Second-order bounds on the occupation of 1a₂ in cis-diazene

cis-Diazene, HNNH, is a chain H–N–N–H with dihedral angle τ (0° is cis), with its middle bond along z, lying in the yz plane when planar. It has N–H = 1.05 Å, N–N = 1.23 Å, ∠HNN = 113° and τ = 0°. Ĥ is the Coulomb Hamiltonian of 10 electrons (6 more are frozen) in 9 orbitals: 2b₂² 3a₁² 4a₁² 1b₁² 3b₂² of Hartree–Fock (RHF) in cc-pVDZ, and the 4 virtual combinations closest to the STO-3G space. Its rounded integrals define a finite-basis problem, not the continuum one. Energies are in Eh, with totals counted from E(RHF) = −109.997 Eh. The Fock levels are 2b₂ −0.916 (73% on N), 3a₁ −0.748 (70% on N), 4a₁ −0.570 (100% on N), 1b₁ −0.517 (100% on N), 3b₂ −0.399 (80% on N), 1a₂ 0.214 (100% on N), 5a₁ 0.457 (61% on H), 4b₂ 0.636 (52% on H) and 5b₂ 0.841 (99% on N). Percentages are uncertified weights of orbitals on sets of like atoms and, below, of vectors in excitations i → a of the RHF determinant (only the largest are listed).

ψ is the lowest of 1402 ¹A₁ states (in C₂v), and A is the occupation of 1a₂, the number of electrons in that orbital. Operators are projected on these states. Enclose ⟨A⟩ in ψ with a width quadratic in the error of the trial states φ: the normalized Møller–Plesset wavefunctions through a given order. A sharp floor under the second level may be used. Bounds are rounded outwards. Widths are taken from the printed bounds; other table entries, intermediate steps and diagnostics use unrounded values.

As exceptions, shares of the width and ratios quoted in the text come from the printed numbers. The bound s on the sine of φ's angle to ψ is rounded up.

The one-electron matrix of A has the rounded eigenvalues 0 (×8), 1. Filling the unrounded ones from either end with 5 pairs gives A₋ = 0 ≤ A ≤ A₊ = 2. The second ¹A₁ level (82% 3b₂² → 1a₂²), rounded down, is β = 0.306. A verified Cholesky factorization of Ĥ − β plus a rank-one term proves that only ψ lies below it (this step needs the whole matrix, and is not timed below). Let E and a be the means in φ, r = (Ĥ − E)φ, σ = ‖r‖ and f = (A − a)φ. By Temple and Eckart, the sine of φ's angle to ψ is at most s = σ/√(σ² + (β − E)²).

For x ⊥ φ, subtracting [Ĥ, |x⟩⟨φ| − |φ⟩⟨x|] from A leaves ⟨A⟩ unchanged since ψ is an eigenstate (the hypervirial theorem). In φ, the mean becomes a′ = a − 2⟨r, x⟩ and the spread ρ = ‖f − Kx‖, where K is Ĥ − E projected off φ. Splitting ψ along and across φ then puts ⟨A⟩ between a′ ∓ 2sρ + s²(A∓ − a′ ∓ 2σ‖x‖), and solving Kx ≈ f removes the term linear in s.

Order 4 has E = −0.1141 and σ = 0.01392, so s = 0.01392/√(0.01392² + 0.4201²) ≈ 0.0332. It has a = 0.08240, ‖f‖ = 0.3796 and ⟨r, f⟩ = −0.00116. On f, K has mean 1.0877 and root mean square 1.1853, so the best multiple is x = (1.0877/1.1853²) f = 0.774 f, with ρ = 0.3796×√(1 − (1.0877/1.1853)²) ≈ 0.15. With x minimizing ρ among m vectors f, Kf, …:
m | ms | ρ | ‖x‖ | a′ | 2sρ | lower | upper
0 | – | 0.380 | 0 | 0.08240 | 0.0251 | 0.057 | 0.110
1 | 4 | 0.151 | 0.294 | 0.08419 | 0.00999 | 0.074 | 0.097
2 | 9 | 0.0625 | 0.393 | 0.08539 | 0.00414 | 0.081 | 0.092
4 | 15 | 0.0193 | 0.423 | 0.08574 | 0.00128 | 0.0843 | 0.0892
8 | 22 | 0.00419 | 0.430 | 0.08585 | 0.000278 | 0.0854 | 0.0883
16 | 32 | 4.01×10⁻⁵ | 0.431 | 0.08587 | 2.65×10⁻⁶ | 0.0857 | 0.0880

At m = 16 the bounds are 0.08587 − 2.65×10⁻⁶ − 0.00110×(0.086 + 0.012) and 0.08587 + 2.65×10⁻⁶ + 0.00110×(1.914 + 0.012). The two terms in ρ are then 0.23% of the width, against 95% at m = 0. The last x is 81% 1b₁² → 1a₂² and 8.9% 3b₂² → 1a₂², and its largest contributions to a′ − a are 0.0014 (1b₁² → 1a₂²), 0.00032 (3b₂² → 1a₂²) and 0.00022 (3a₁ 1b₁² 3b₂ → 1a₂² 5a₁ 4b₂).

Diagonalization gives 0.086004, from which these errors are counted. Each row uses the first m within 15% of its best width, and the last column divides its width by 0.0860, the distance from RHF's 0 to the uncertified true 0.0860 (A₋ or A₊ marks a bound no better than that):
φ | dimension | σ | s | error of a | of the last a′ | width at m = 0 | m used | lower | upper | relative width
RHF | 1 | 0.437 | 0.820 | −0.086 | −0.086 | 1.4 | 0 | A₋ | 1.4 | 16
order 1 | 72 | 0.151 | 0.347 | −0.042 | −0.011 | 0.47 | 4 | 0.04 | 0.33 | 3.4
order 2 | 734 | 0.0626 | 0.149 | −0.019 | −0.0023 | 0.22 | 8 | 0.079 | 0.129 | 0.58
order 3 | 1351 | 0.0289 | 0.0688 | −0.0081 | −0.00053 | 0.12 | 8 | 0.084 | 0.096 | 0.14
order 4 | 1402 | 0.0139 | 0.0332 | −0.0036 | −0.00014 | 0.053 | 16 | 0.0857 | 0.0880 | 0.027
order 6 | 1402 | 0.00354 | 0.00842 | −0.00071 | −1.2×10⁻⁵ | 0.014 | 16 | 0.08598 | 0.08613 | 0.0017
order 8 | 1402 | 0.000999 | 0.00238 | −0.00015 | −1.4×10⁻⁶ | 0.0038 | 16 | 0.086002 | 0.086014 | 0.00014

For RHF the commutator gains less than 15%. From order 1 to order 8, s falls 150-fold, the plain width 120-fold and the corrected one 24000-fold. The largest changes of occupation from RHF are 3a₁ −0.026, 1b₁ −0.078, 3b₂ −0.025, 1a₂ +0.086 and 5a₁ +0.028 (uncertified).

Changing N–N from 1.23 Å, with new orbitals, order 8 gives:
N–N | RHF | range | s | m | ρ | a′ | lower | upper
1.10 Å | 0 | [0, 2] | 0.0016 | 16 | 1.1×10⁻⁵ | 0.0610619 | 0.0610617 | 0.0610664
1.40 Å | 0 | [0, 2] | 0.0055 | 16 | 0.00011 | 0.129414 | 0.129408 | 0.129472
1.50 Å | 0 | [0, 2] | 0.0090 | 16 | 0.00016 | 0.16111 | 0.16109 | 0.16127

So ⟨A⟩ rises at each step from 1.10 Å to 1.50 Å.